Bottom of the lowest band, from local energies, in a hexagonal lattice with space group P3c1

A particle in the infinite continuum has H = −∇² + V, where

V = −0.4 C₁ − 0.8 C₂
C₁ = sin(x + 2z) − sin(y − 2z) − sin(x − y − 2z)
C₂ = [sin(2x − y) − sin(x − 2y) − sin(x + y)] sin z

The coordinates are the phases bᵢ·r of the cell's reciprocal basis, so ∇² = ∂x² + ∂x∂y + ∂y² + 0.25∂z², with energies in units of ħ²b₁²/2m. Reciprocal vectors G = (h, j, l) have integer entries, and |G|² = h² + hj + j² + 0.25l². Bound the least energy E₀, which is measured from V's mean.

Bounds are rounded outwards (lower ones down, upper ones up). Percentages come from the printed numbers.

Term by term V ≥ −(0.4×3 + 0.8×3) = −3.6, and subdividing the cell proves V ≥ v = −2.14. To improve on E₀ ≥ −2.14, write H = (∇ + ∇S)†·(∇ + ∇S) + ε, with S real and periodic. Here ε = V + ∇²S − |∇S|² is the local energy of exp(−S). The first term is nonnegative and annihilates exp(−S), so min ε ≤ E₀ ≤ max ε (Barta).

Build S from C₁ and C₂. Each symmetrized wave C below has −∇²C = tC, so its coefficient in ∇Cᵢ·∇Cⱼ is that in CᵢCⱼ times (tᵢ + tⱼ − t)/2.

wave | t | size at most
C₁ | 2 | 3
C₂ | 3.25 | 3
C₃ = cos 2z | 1 | 1
C₄ = cos(2x − y) + cos(x − 2y) + cos(x + y) | 3 | 3
C₅ = [cos(2x − y) + cos(x − 2y) + cos(x + y)] cos 2z | 4 | 3
C₆ = cos(x − 4z) + cos(y + 4z) + cos(x − y + 4z) | 5 | 3
C₇ = sin(3x − 2y − z) + sin(3x − y + z) − sin(2x − 3y − z) − sin(2x + y + z) − sin(x − 3y + z) − sin(x + 2y − z) | 7.25 | 6
C₈ = cos(2x + 4z) + cos(2y − 4z) + cos(2x − 2y − 4z) | 8 | 3
C₉ = cos 3x + cos 3y + cos(3x − 3y) | 9 | 3
C₁₀ = sin(3x − 2y − 3z) + sin(3x − y + 3z) − sin(2x − 3y − 3z) − sin(2x + y + 3z) − sin(x − 3y + 3z) − sin(x + 2y − 3z) | 9.25 | 6
C₁₁ = cos(3x + 2z) + cos(3y − 2z) + cos(3x − 3y − 2z) | 10 | 3
C₁₂ = cos(3x − 2z) + cos(3y + 2z) + cos(3x − 3y + 2z) | 10 | 3
C₁₃ = cos(4x − 2y) + cos(2x − 4y) + cos(2x + 2y) | 12 | 3
C₁₄ = [cos(4x − 2y) + cos(2x − 4y) + cos(2x + 2y)] cos 2z | 13 | 3

C₁² = 3/2 + C₄ − C₆ − (1/2) C₈, so |∇C₁|² = 3 + (1/2) C₄ + (1/2) C₆ + C₈
C₁C₂ = (1/4) C₇ − (1/4) C₁₀, so ∇C₁·∇C₂ = −(1/4) C₇ + (1/2) C₁₀
C₂² = 3/4 − (3/4) C₃ − (1/2) C₄ + (1/2) C₅ + (1/2) C₉ − (1/4) C₁₁ − (1/4) C₁₂ − (1/4) C₁₃ + (1/4) C₁₄, so |∇C₂|² = 39/16 − (33/16) C₃ − (7/8) C₄ + (5/8) C₅ − (5/8) C₉ + (7/16) C₁₁ + (7/16) C₁₂ + (11/16) C₁₃ − (13/16) C₁₄

For S = s₁C₁ + s₂C₂, ε has mean −3 s₁² − 2.4375 s₂², and its terms include C₁ times −0.4 − 2 s₁ and C₂ times −0.8 − 3.25 s₂.

The coefficients −0.2 and −16/65 would make ∇²S cancel V. Tuned for a term-by-term estimate, S = −0.2 C₁ − 0.22 C₂ gives
ε = −0.237975 − 0.085 C₂ + 0.099825 C₃ + 0.02235 C₄ − 0.03025 C₅ − 0.02 C₆ + 0.022 C₇ − 0.04 C₈ + 0.03025 C₉ − 0.044 C₁₀ − 0.021175 C₁₁ − 0.021175 C₁₂ − 0.033275 C₁₃ + 0.039325 C₁₄.
The waves add up to at most 1.5243 in size, so E₀ ≥ −1.763.

Tuned for the true minimum, S = −0.13 C₁ − 0.19 C₂ gives
ε = −0.13869375 − 0.14 C₁ − 0.1825 C₂ + 0.07445625 C₃ + 0.0231375 C₄ − 0.0225625 C₅ − 0.00845 C₆ + 0.01235 C₇ − 0.0169 C₈ + 0.0225625 C₉ − 0.0247 C₁₀ − 0.01579375 C₁₁ − 0.01579375 C₁₂ − 0.02481875 C₁₃ + 0.02933125 C₁₄.
Subdivision proves −0.641 ≤ ε ≤ 0.51 everywhere.

Since min ε is concave in S, it can be maximized numerically, and then proved by subdivision. The listed waves join S in order of their terms' sizes in the last ε above. The shortfall is measured from the upper end of −0.2614 ≤ E₀ ≤ −0.2613, which Ritz's method and a Schur complement give in 450 fully symmetric functions (the ground state is positive, so it has that symmetry).

waves in S | rounded coefficients of C₁, C₂ | E₀ ≥ | relative shortfall | time
C₁ and C₂ | −0.13, −0.19 | −0.641 | 145% | 0.1 s
+ C₁₀, C₁₄ | −0.16, −0.22 | −0.500 | 91% | 0.9 s
+ C₃, C₇, C₁₃ | −0.17, −0.22 | −0.412 | 58% | 2.8 s
+ C₄, C₅, C₆, C₈, C₉, C₁₁, C₁₂ | −0.17, −0.23 | −0.339 | 30% | 0.8 s
+ 14 more from the previous row's ε | −0.18, −0.24 | −0.308 | 18% | 1.3 s

Second-order perturbation theory gives −0.4²×(3/2)/2 − 0.8²×(3/4)/3.25 ≈ −0.2677, which is provably too low, by about 2.4% of |E₀|.

Scale V by λ, and compare the first row's bound and relative shortfall with those of the Schur complement on the 12 functions of least t, which lowers λV among the rest to a floor proved afresh for each λ. Barta's bounds use the unrounded coefficients.

λ | E₀ at most | floor of λV | rounded coefficients in S | Barta | Schur
0.25 | −0.0167027 | −0.535 | −0.046, −0.059 | −0.0553 (231%) | −0.0167063 (0.022%)
1 | −0.2613 | −2.14 | −0.13, −0.19 | −0.641 (145%) | −0.2656 (1.6%)
4 | −3.30 | −8.56 | −0.28, −0.48 | −4.71 (43%) | −5.41 (64%)
16 | −22.8 | −34.3 | −0.58, −1.0 | −25.5 (12%) | −34.7 (52%)

Barta's bound is the higher only at λ = 4 and 16.